Which types of cubic operator raise the lower bound

Example 1: the thiocyanate ion, in 6-31G

The thiocyanate ion (CNS⁻, SMILES N#C[S-]). Its nuclei are fixed at these points, in Å:
N 0 0 1.777
C 0 0 0.613
S 0 0 −1.007
We keep 16 electrons in 24 localized RHF/6-31G orbitals, and freeze 14 core electrons. Filled in Hartree–Fock: 1 = sp(N), 2 = σ(N–C), 3 = πx(N–C), 4 = πy(N–C), 5 = σ(C–S), 6 = s(S), 7 = px(S), 8 = py(S). Empty: 9 = σ*(N–C), 10 = πx*(N–C), 11 = πy*(N–C), 12 = σ*(C–S). Outer (empty, and beyond the valence shells): 13–16 = s, px, py, pz on N; 17–20 = s, px, py, pz on C; 21–24 = s, px, py, pz on S.

H is the Hamiltonian in these orbitals, defined by its integrals rounded to doubles, and E₀ is its lowest singlet energy, in this finite basis and not the continuum. Energies are in millihartree, measured from the Hartree–Fock energy, rounded to −489.79458 hartree. Hartree–Fock means the solution that our iterations reach, which need not be the lowest. Bounds are proved, rounding errors included, and other numbers are only computed. The bounds are rounded outwards, and the windows between them come from the printed numbers, as do percentages. A solve can stop short of its optimum, usually by under 0.1 millihartree, so two solves of the same program can differ slightly.

A lower bound L comes from a semidefinite program that writes H − L as a sum of squares, plus terms that vanish at this electron number and spin. The P, Q and G conditions supply the squares O†O in which O is a sum of terms a_p a_q (P), of terms a†_p a†_q (Q), or of terms a†_p a_q and a constant (G). The T2′ condition supplies (C + u)†(C + u) + (C + v)(C + v)†, whose three-body parts cancel. Here C is a sum of cubic terms a†_p a_q a_r, and u and v are sums of single annihilators. We use the doublet part of T2′, in which C has spin ½ and is a sum of terms E_pq a_r, where E_pq = a†_p↑ a_q↑ + a†_p↓ a_q↓. The dual program minimizes the energy over one- and two-electron density matrices that give the vanishing terms a zero mean and no allowed square a negative one. No real state need have these relaxed density matrices. A square's mean is a quadratic form in its coefficients, so each condition says that this form's matrix has no negative eigenvalue. To write it, we normal-order the terms with respect to Hartree–Fock, and count distinct products of spin-orbital operators as orthonormal.

An upper bound comes from a trial state, for which we try two or more choices of orbitals and starting point, suggested by a rough solve with T2′, and keep the most promising. Apart from the bound, we compute the state's second-order perturbation correction, from a random sample of its terms if there are too many to sum.

A selected-CI trial state of about 2 million determinants in localized orbitals gives E₀ ≤ −266.7, and second-order perturbation theory would lower its energy by 0.81. P, Q and G give E₀ ≥ −345.9, so the window between the bounds is 79.2 wide.

The whole T2′ matrix has rows for 24³ = 13824 index triples pqr. It gives E₀ ≥ −270.4, a window of 3.7. We now build it up by type, with u and v ranging over all orbitals. We sort the orbitals into classes: f = 1–8 (filled); e = 9–12 (empty valence); o = 13–24 (outer). A pattern such as o†fo stands for the terms a†_p a_q a_r with p in o, one of q and r in f and the other in o. Each round tries adding each of several patterns, and keeps the one that gains most. We stop after 11 rounds, or sooner if we have 94% of the whole matrix's gain or fewer than three candidates.

Before trying a change, we find the lowest and the fifth-lowest eigenvalue of the enlarged T2′ matrix at the present relaxed density matrices, in thousandths. A negative eigenvalue is a violation, and any above −0.05 is shown as 0.

We consider the patterns with a class for every index. A round's candidates are those that hold under 45% of all triples and would add something, counting as one any that would add the same triples. If that makes 20 or more, we cut them down to those that would add at least 10% to our triples, or at least 2% of all triples. If there are more than twelve candidates, we make a quick estimate of the lowest eigenvalue with each, and try the seven with the lowest estimates, and four others at random.

Round 1. We try 11 of the 18 candidates.
pattern | new triples | lowest eigenvalue | fifth
f†ff | 512 | −3.8 | −1.3
f†fe | 512 | −9.6 | −6.4
f†ee | 128 | −6.5 | 0
f†eo | 768 | −0.3 | 0
f†oo | 1152 | 0 | 0
e†ff | 256 | −12.9 | 0
e†fe | 256 | −6.5 | −2.1
e†ee | 64 | 0 | 0
e†eo | 384 | 0 | 0
o†ff | 768 | −2.9 | −0.2
o†fo | 2304 | −2.5 | −1.2
Gains (here and below, from the unrounded bounds), largest first: f†fe 3.6, e†ff 3.2, o†fo 0.76, e†fe 0.69, f†ee 0.61, o†ff 0.48, f†ff 0.28, f†eo 0.00, f†oo 0.00, e†ee 0.00, e†eo 0.00.
We add f†fe, which makes 512 triples and gives E₀ ≥ −342.4, a window of 75.7.

Round 2, with f†fe. We try 11 of the 17 candidates.
pattern | new triples | lowest eigenvalue | fifth
f†fo | 1536 | −5.5 | −3.2
f†ee | 128 | −5.4 | −0.4
f†eo | 768 | −1.8 | −0.1
f†oo | 1152 | −1.2 | −0.1
e†ff | 256 | −15.3 | −7.6
e†fo | 768 | −0.9 | −0.5
e†ee | 64 | −3.5 | −1.2
o†ff | 768 | −6.0 | −3.2
o†fo | 2304 | −3.0 | −1.9
o†eo | 1152 | −4.1 | −2.8
o†oo | 1728 | −2.5 | −1.4
Gains, largest first: o†ff 7.8, e†ff 7.6, f†fo 6.4, o†eo 4.4, o†oo 2.5, o†fo 2.1, e†ee 1.2, f†ee 0.80, e†fo 0.48, f†eo 0.19, f†oo 0.09.
We add o†ff, which makes 1280 triples and gives E₀ ≥ −334.5, a window of 67.8.

Round 3, with f†fe and o†ff. We try 11 of the 16 candidates.
pattern | new triples | lowest eigenvalue | fifth
f†ff | 512 | −3.3 | −2.3
f†fo | 1536 | −3.5 | −2.8
f†ee | 128 | −4.3 | −0.3
e†ff | 256 | −16.9 | −8.6
e†ee | 64 | −4.6 | −1.3
e†eo | 384 | −2.3 | −1.2
e†oo | 576 | −1.8 | −0.4
o†fe | 768 | −2.0 | −1.4
o†fo | 2304 | −2.8 | −2.0
o†ee | 192 | −2.4 | −1.6
o†eo | 1152 | −3.9 | −3.1
Gains, largest first: e†ff 17.9, f†fo 8.5, o†eo 5.8, e†eo 3.2, o†fo 3.2, f†ff 3.0, e†oo 2.5, e†ee 2.4, o†fe 2.4, o†ee 1.4, f†ee 0.85.
We add e†ff, which makes 1536 triples and gives E₀ ≥ −316.6, a window of 49.9.

Round 4, with f†fe, o†ff and e†ff. We try 11 of the 15 candidates.
pattern | new triples | lowest eigenvalue | fifth
f†ff | 512 | −5.4 | −2.2
f†fo | 1536 | −2.5 | −1.8
f†ee | 128 | −3.7 | −0.1
f†eo | 768 | −0.9 | −0.1
f†oo | 1152 | −1.5 | −0.1
e†fe | 256 | −3.4 | −1.6
e†ee | 64 | −1.3 | −0.6
o†fe | 768 | −3.1 | −1.8
o†fo | 2304 | −3.3 | −2.0
o†eo | 1152 | −4.2 | −3.2
o†oo | 1728 | −1.9 | −1.2
Gains, largest first: o†fe 6.5, f†fo 6.0, f†ff 5.3, o†eo 4.9, o†fo 4.1, e†fe 3.4, o†oo 2.8, f†ee 0.78, e†ee 0.76, f†eo 0.39, f†oo 0.26.
We add o†fe, which makes 2304 triples and gives E₀ ≥ −310.1, a window of 43.4.

Round 5, with f†fe, o†ff, e†ff and o†fe. We try 11 of the 14 candidates.
pattern | new triples | lowest eigenvalue | fifth
f†ff | 512 | −5.5 | −2.8
f†fo | 1536 | −2.4 | −1.8
f†ee | 128 | −3.9 | −0.1
f†oo | 1152 | −2.4 | 0
e†fe | 256 | −3.8 | −1.7
e†ee | 64 | −1.8 | −0.6
e†oo | 576 | −0.4 | −0.2
o†fo | 2304 | −3.8 | −2.1
o†ee | 192 | −1.6 | −1.2
o†eo | 1152 | −4.2 | −2.9
o†oo | 1728 | −1.9 | −1.4
Gains, largest first: f†ff 6.1, f†fo 5.5, o†fo 5.4, o†eo 4.8, e†fe 2.9, o†oo 2.2, o†ee 1.2, f†ee 1.0, e†ee 0.72, e†oo 0.71, f†oo 0.33.
We add f†ff, which makes 2816 triples and gives E₀ ≥ −304.0, a window of 37.3.

Round 6, with f†fe, o†ff, e†ff, o†fe and f†ff. We try 11 of the 13 candidates.
pattern | new triples | lowest eigenvalue | fifth
f†fo | 1536 | −2.0 | −1.3
f†ee | 128 | −3.1 | −0.2
f†eo | 768 | −2.5 | −0.8
f†oo | 1152 | −2.8 | −1.1
e†fe | 256 | −3.9 | −2.2
e†fo | 768 | −2.8 | −1.3
e†eo | 384 | −1.2 | −0.4
o†fo | 2304 | −4.5 | −3.2
o†ee | 192 | −1.4 | −1.2
o†eo | 1152 | −3.5 | −2.8
o†oo | 1728 | −1.6 | −1.2
Gains, largest first: o†fo 8.6, f†fo 4.6, o†eo 4.5, e†fe 4.4, e†fo 3.5, f†ee 2.1, o†oo 2.0, f†eo 1.7, f†oo 1.5, e†eo 1.3, o†ee 1.1.
We add o†fo, which makes 5120 triples and gives E₀ ≥ −295.4, a window of 28.7.

Round 7, with f†fe, o†ff, e†ff, o†fe, f†ff and o†fo.
pattern | new triples | lowest eigenvalue | fifth
f†fo | 1536 | −0.9 | −0.6
f†ee | 128 | −4.5 | −1.6
f†eo | 768 | −1.9 | −0.7
f†oo | 1152 | −0.7 | −0.3
e†fe | 256 | −4.1 | −2.5
e†fo | 768 | −1.4 | −1.1
e†ee | 64 | −1.4 | −0.6
e†eo | 384 | −0.8 | −0.3
e†oo | 576 | −0.4 | −0.1
o†ee | 192 | −1.1 | −0.7
o†eo | 1152 | −2.6 | −1.9
o†oo | 1728 | −1.2 | −0.9
Gains, largest first: e†fe 7.3, f†ee 6.3, o†eo 3.9, f†fo 3.8, e†fo 3.2, f†eo 2.6, o†oo 1.5, e†eo 1.3, o†ee 1.1, f†oo 1.0, e†ee 1.0, e†oo 0.61.
We add e†fe, which makes 5376 triples and gives E₀ ≥ −288.1, a window of 21.4.

Round 8, with f†fe, o†ff, e†ff, o†fe, f†ff, o†fo and e†fe.
pattern | new triples | lowest eigenvalue | fifth
f†fo | 1536 | −0.9 | −0.6
f†ee | 128 | −2.9 | −1.2
f†eo | 768 | −2.1 | −0.7
f†oo | 1152 | −0.7 | −0.4
e†fo | 768 | −1.6 | −1.0
e†ee | 64 | −0.9 | −0.3
e†eo | 384 | −0.6 | −0.3
e†oo | 576 | −0.3 | −0.2
o†ee | 192 | −1.3 | −0.8
o†eo | 1152 | −2.4 | −1.7
o†oo | 1728 | −1.4 | −1.0
Gains, largest first: e†fo 4.2, f†eo 4.0, f†ee 3.5, f†fo 3.4, o†eo 2.7, o†oo 1.7, f†oo 1.5, o†ee 1.0, e†eo 0.94, e†ee 0.66, e†oo 0.58.
We add e†fo, which makes 6144 triples and gives E₀ ≥ −283.9, a window of 17.2.

Round 9, with f†fe, o†ff, e†ff, o†fe, f†ff, o†fo, e†fe and e†fo.
pattern | new triples | lowest eigenvalue | fifth
f†fo | 1536 | −0.6 | −0.4
f†ee | 128 | −3.1 | −1.7
f†eo | 768 | −1.4 | −0.8
f†oo | 1152 | −0.9 | −0.5
e†ee | 64 | −0.9 | −0.2
e†eo | 384 | −0.4 | −0.2
e†oo | 576 | −0.2 | −0.1
o†ee | 192 | −1.2 | −0.7
o†eo | 1152 | −2.2 | −1.4
o†oo | 1728 | −1.1 | −0.6
Gains, largest first: f†ee 4.3, f†eo 2.9, f†fo 2.6, o†eo 2.1, f†oo 1.5, o†oo 1.2, o†ee 0.81, e†eo 0.77, e†ee 0.61, e†oo 0.42.
We add f†ee, which makes 6272 triples and gives E₀ ≥ −279.6, a window of 12.9.

Round 10, with f†fe, o†ff, e†ff, o†fe, f†ff, o†fo, e†fe, e†fo and f†ee.
pattern | new triples | lowest eigenvalue | fifth
f†fo | 1536 | −0.5 | −0.2
f†eo | 768 | −1.8 | −0.6
f†oo | 1152 | −0.9 | −0.4
e†ee | 64 | −0.9 | −0.1
e†eo | 384 | −0.2 | −0.1
e†oo | 576 | −0.2 | −0.1
o†ee | 192 | −1.0 | −0.9
o†eo | 1152 | −1.1 | −0.6
o†oo | 1728 | −1.1 | −0.7
Gains, largest first: f†eo 3.3, f†fo 1.8, f†oo 1.4, o†eo 1.4, o†oo 1.2, o†ee 0.90, e†eo 0.63, e†ee 0.54, e†oo 0.41.
We add f†eo, which makes 7040 triples and gives E₀ ≥ −276.3, a window of 9.6.

Round 11, with f†fe, o†ff, e†ff, o†fe, f†ff, o†fo, e†fe, e†fo, f†ee and f†eo.
pattern | new triples | lowest eigenvalue | fifth
f†fo | 1536 | −0.2 | −0.2
f†oo | 1152 | −1.2 | −0.6
e†ee | 64 | −1.0 | −0.1
e†eo | 384 | −0.2 | −0.1
e†oo | 576 | −0.2 | −0.1
o†ee | 192 | −1.0 | −0.7
o†eo | 1152 | −0.7 | −0.4
o†oo | 1728 | −0.7 | −0.4
Gains, largest first: f†oo 1.8, o†eo 1.3, f†fo 1.1, o†ee 0.87, o†oo 0.84, e†eo 0.63, e†ee 0.58, e†oo 0.32.
We add f†oo, which makes 8192 triples and gives E₀ ≥ −274.5, a window of 7.8.

So 59% of the triples gain 71.4 of the possible 75.5, or 95%.

Example 2: the cation CH₂NS⁺ (SMILES [CH2+]N=S), in 6-31G

The definitions and methods carry over from above, with every symbol now referring to this example.

The cation CH₂NS⁺ (SMILES [CH2+]N=S). Its nuclei are fixed at these points, in Å:
C 0 0 1.643
N 0 0 0.405
S 0 0 −1.071
H4 0 −0.923 2.215
H5 0 0.923 2.215
We keep 16 electrons in 28 localized RHF/6-31G orbitals, and freeze 14 core electrons. Filled in Hartree–Fock: 1 = σ(C–N), 2 = πx(C–N), 3 = σ(C–H4), 4 = σ(C–H5), 5 = σ(N–S), 6 = πy(N–S), 7 = s(S), 8 = px(S). Empty: 9 = σ*(C–N), 10 = πx*(C–N), 11 = σ*(C–H4), 12 = σ*(C–H5), 13 = σ*(N–S), 14 = πy*(N–S). Outer (empty, and beyond the valence shells): 15–18 = s, px, py, pz on C; 19–22 = s, px, py, pz on N; 23–26 = s, px, py, pz on S; 27 = s on H4; 28 = s on H5.

Energies are in millihartree, measured from the Hartree–Fock energy, rounded to −490.53356 hartree.

A selected-CI trial state of about 2 million determinants in localized orbitals gives E₀ ≤ −292.9, and second-order perturbation theory would lower its energy by 1.6. P, Q and G give E₀ ≥ −388.6, so the window between the bounds is 95.7 wide.

The whole T2′ matrix has rows for 28³ = 21952 index triples pqr. It gives E₀ ≥ −298.3, a window of 5.4. We now build it up by type, with u and v ranging over all orbitals. We sort the orbitals into classes: n = 7, 8 (filled, on one atom); f = 1–6 (other filled); e = 9–28 (empty). A pattern such as e†ne stands for the terms a†_p a_q a_r with p in e, one of q and r in n and the other in e. Each round tries adding each of several patterns, and keeps the one that gains most per new triple.

We consider the patterns with a class for every index. If there are more than twelve candidates, we make a quick estimate of the lowest eigenvalue with each, and try the seven with the lowest ratio of that to (new triples)^0.6, and four others at random.

Round 1. We try 11 of the 18 candidates.
pattern | new triples | lowest eigenvalue | fifth
n†ne | 160 | −1.6 | 0
n†ff | 72 | 0 | 0
n†fe | 480 | −2.9 | 0
f†nf | 144 | −0.5 | 0
f†ff | 216 | −3.5 | 0
f†fe | 1440 | −7.4 | −5.5
f†ee | 2400 | −16.8 | −5.4
e†nn | 80 | 0 | 0
e†nf | 480 | 0 | 0
e†ff | 720 | −9.7 | −1.1
e†fe | 4800 | −9.3 | −4.7
Gains (here and below, from the unrounded bounds), largest first: e†fe 13.1, f†ee 12.5, e†ff 6.6, f†fe 4.3, f†ff 0.07, n†fe 0.04, n†ne 0.01, n†ff 0.00, f†nf 0.00, e†nn 0.00, e†nf 0.00.
We add e†ff, which makes 720 triples and gives E₀ ≥ −382.0, a window of 89.1.

Round 2, with e†ff. We try 11 of the 17 candidates.
pattern | new triples | lowest eigenvalue | fifth
n†nn | 8 | −0.4 | 0
n†nf | 48 | −1.7 | −0.2
n†ne | 160 | −8.4 | −1.3
n†ff | 72 | −1.5 | −0.1
f†ne | 480 | −7.2 | −0.7
f†ff | 216 | −4.0 | −1.1
f†ee | 2400 | −12.4 | −2.8
e†nn | 80 | −5.6 | −0.2
e†nf | 480 | −18.7 | −2.6
e†ne | 1600 | −2.2 | −1.1
e†ee | 8000 | −9.7 | −5.4
Gains, largest first: f†ee 8.8, e†ee 8.5, e†nf 6.2, n†ne 2.3, f†ne 1.5, f†ff 1.3, e†ne 1.1, e†nn 0.96, n†nf 0.37, n†ff 0.31, n†nn 0.08.
We add n†ne, which makes 880 triples and gives E₀ ≥ −379.7, a window of 86.8.

Round 3, with e†ff and n†ne. We try 11 of the 16 candidates.
pattern | new triples | lowest eigenvalue | fifth
n†nn | 8 | −0.9 | 0
n†nf | 48 | −1.8 | −0.3
n†ff | 72 | −1.6 | −0.3
f†ne | 480 | −7.2 | −0.5
f†ff | 216 | −3.5 | −1.4
f†fe | 1440 | −10.4 | −7.6
f†ee | 2400 | −12.3 | −4.2
e†nn | 80 | −3.1 | −0.2
e†nf | 480 | −17.3 | −2.7
e†ne | 1600 | −3.8 | −0.9
e†ee | 8000 | −7.8 | −5.2
Gains, largest first: f†fe 9.9, f†ee 9.3, e†ee 8.6, e†nf 7.5, f†ne 1.7, f†ff 1.7, e†ne 1.4, e†nn 1.0, n†nf 0.58, n†ff 0.47, n†nn 0.12.
We add e†nf, which makes 1360 triples and gives E₀ ≥ −372.2, a window of 79.3.

Round 4, with e†ff, n†ne and e†nf. We try 11 of the 15 candidates.
pattern | new triples | lowest eigenvalue | fifth
n†nn | 8 | −3.4 | 0
n†nf | 48 | −1.8 | −0.4
n†ff | 72 | −2.3 | −0.5
f†nn | 24 | −0.6 | 0
f†nf | 144 | −2.3 | −0.5
f†ne | 480 | −3.8 | −0.3
f†ff | 216 | −3.6 | −1.8
f†fe | 1440 | −9.7 | −7.1
f†ee | 2400 | −11.0 | −4.3
e†nn | 80 | −9.0 | −0.9
e†ee | 8000 | −8.2 | −5.3
Gains, largest first: f†fe 9.3, e†ee 9.2, f†ee 8.6, e†nn 3.8, f†ff 2.6, f†ne 1.4, n†ff 0.87, n†nf 0.80, f†nf 0.80, n†nn 0.53, f†nn 0.14.
We add n†nn, which makes 1368 triples and gives E₀ ≥ −371.7, a window of 78.8.

Round 5, with e†ff, n†ne, e†nf and n†nn. We try 11 of the 14 candidates.
pattern | new triples | lowest eigenvalue | fifth
n†nf | 48 | −2.1 | −0.4
n†ff | 72 | −2.3 | −0.5
n†fe | 480 | −3.7 | −2.7
n†ee | 800 | −3.7 | −0.1
f†nf | 144 | −2.4 | −0.5
f†ff | 216 | −3.7 | −1.8
f†fe | 1440 | −9.9 | −6.9
f†ee | 2400 | −11.1 | −4.6
e†nn | 80 | −7.6 | −0.9
e†ne | 1600 | −8.4 | −1.7
e†fe | 4800 | −9.4 | −6.7
Gains, largest first: e†fe 22.7, f†ee 9.5, f†fe 9.4, e†nn 3.9, e†ne 2.9, f†ff 2.7, n†fe 2.4, n†ff 0.93, n†nf 0.92, f†nf 0.85, n†ee 0.82.
We add e†nn, which makes 1448 triples and gives E₀ ≥ −367.8, a window of 74.9.

Round 6, with e†ff, n†ne, e†nf, n†nn and e†nn. We try 11 of the 13 candidates.
pattern | new triples | lowest eigenvalue | fifth
n†nf | 48 | −2.3 | −0.4
n†ff | 72 | −2.4 | −0.5
n†fe | 480 | −3.5 | −2.3
f†nf | 144 | −2.9 | −0.5
f†ne | 480 | −2.3 | −0.3
f†ff | 216 | −4.5 | −1.9
f†fe | 1440 | −9.8 | −6.9
f†ee | 2400 | −10.8 | −4.5
e†ne | 1600 | −8.0 | −2.0
e†fe | 4800 | −11.1 | −6.8
e†ee | 8000 | −8.4 | −5.2
Gains, largest first: e†fe 23.1, f†fe 10.2, f†ee 8.9, e†ee 8.9, e†ne 3.9, f†ff 2.9, n†fe 2.5, n†nf 1.1, f†nf 1.1, n†ff 1.0, f†ne 1.0.
We add n†nf, which makes 1496 triples and gives E₀ ≥ −366.7, a window of 73.8.

Round 7, with e†ff, n†ne, e†nf, n†nn, e†nn and n†nf.
pattern | new triples | lowest eigenvalue | fifth
n†ff | 72 | −2.3 | −0.5
n†fe | 480 | −4.2 | −2.4
n†ee | 800 | −2.2 | −0.1
f†nn | 24 | −0.6 | −0.1
f†nf | 144 | −2.9 | −0.5
f†ne | 480 | −1.9 | −0.3
f†ff | 216 | −3.8 | −2.2
f†fe | 1440 | −12.8 | −7.2
f†ee | 2400 | −10.3 | −5.5
e†ne | 1600 | −7.7 | −2.4
e†fe | 4800 | −10.6 | −7.4
e†ee | 8000 | −8.2 | −5.1
Gains, largest first: e†fe 23.9, f†fe 9.9, f†ee 9.6, e†ee 8.9, e†ne 4.2, f†ff 2.9, n†fe 2.4, n†ff 1.1, f†ne 0.95, f†nf 0.86, n†ee 0.55, f†nn 0.13.
We add n†ff, which makes 1568 triples and gives E₀ ≥ −365.6, a window of 72.7.

Round 8, with e†ff, n†ne, e†nf, n†nn, e†nn, n†nf and n†ff.
pattern | new triples | lowest eigenvalue | fifth
n†fe | 480 | −5.5 | −2.3
n†ee | 800 | −2.2 | −0.5
f†nn | 24 | −0.5 | −0.1
f†nf | 144 | −2.8 | −0.7
f†ne | 480 | −1.9 | −0.3
f†ff | 216 | −3.8 | −1.8
f†fe | 1440 | −13.4 | −7.1
f†ee | 2400 | −10.8 | −5.7
e†ne | 1600 | −7.6 | −2.7
e†fe | 4800 | −10.7 | −7.6
e†ee | 8000 | −9.9 | −5.0
Gains, largest first: e†fe 24.1, f†ee 10.1, f†fe 9.7, e†ee 8.8, e†ne 4.6, n†fe 2.4, f†ff 2.3, f†ne 0.99, f†nf 0.96, n†ee 0.66, f†nn 0.14.
We add f†ff, which makes 1784 triples and gives E₀ ≥ −363.2, a window of 70.3.

Round 9, with e†ff, n†ne, e†nf, n†nn, e†nn, n†nf, n†ff and f†ff.
pattern | new triples | lowest eigenvalue | fifth
n†fe | 480 | −6.6 | −2.5
n†ee | 800 | −3.2 | −1.2
f†nn | 24 | −0.6 | −0.2
f†nf | 144 | −2.9 | −1.5
f†ne | 480 | −2.2 | −0.7
f†fe | 1440 | −14.3 | −7.0
f†ee | 2400 | −13.9 | −10.5
e†ne | 1600 | −8.2 | −3.2
e†fe | 4800 | −11.4 | −8.9
e†ee | 8000 | −10.6 | −5.0
Gains, largest first: e†fe 29.3, f†ee 14.6, f†fe 9.7, e†ee 9.6, e†ne 5.6, n†fe 2.5, f†nf 1.2, n†ee 1.1, f†ne 1.1, f†nn 0.16.
We add f†nf, which makes 1928 triples and gives E₀ ≥ −362.0, a window of 69.1.

Round 10, with e†ff, n†ne, e†nf, n†nn, e†nn, n†nf, n†ff, f†ff and f†nf.
pattern | new triples | lowest eigenvalue | fifth
n†fe | 480 | −5.8 | −2.3
n†ee | 800 | −3.8 | −1.2
f†nn | 24 | −1.0 | −0.2
f†ne | 480 | −2.6 | −1.1
f†fe | 1440 | −14.2 | −7.1
f†ee | 2400 | −14.1 | −11.0
e†ne | 1600 | −10.1 | −3.8
e†fe | 4800 | −11.6 | −9.9
e†ee | 8000 | −9.6 | −4.9
Gains, largest first: e†fe 30.4, f†ee 15.1, f†fe 9.8, e†ee 9.8, e†ne 6.7, n†fe 2.4, n†ee 1.6, f†ne 1.1, f†nn 0.16.
We add f†fe, which makes 3368 triples and gives E₀ ≥ −352.2, a window of 59.3.

Round 11, with e†ff, n†ne, e†nf, n†nn, e†nn, n†nf, n†ff, f†ff, f†nf and f†fe.
pattern | new triples | lowest eigenvalue | fifth
n†fe | 480 | −3.7 | −2.7
n†ee | 800 | −4.2 | −1.6
f†nn | 24 | −0.5 | −0.2
f†ne | 480 | −2.9 | −1.8
f†ee | 2400 | −13.0 | −6.2
e†ne | 1600 | −8.7 | −3.8
e†fe | 4800 | −9.9 | −6.3
e†ee | 8000 | −6.1 | −3.8
Gains, largest first: e†fe 28.4, f†ee 16.5, e†ee 13.1, e†ne 7.0, n†fe 2.8, f†ne 2.2, n†ee 2.0, f†nn 0.20.
We add f†nn, which makes 3392 triples and gives E₀ ≥ −352.0, a window of 59.1.

So 15% of the triples gain 36.6 of the possible 90.3, or 41%.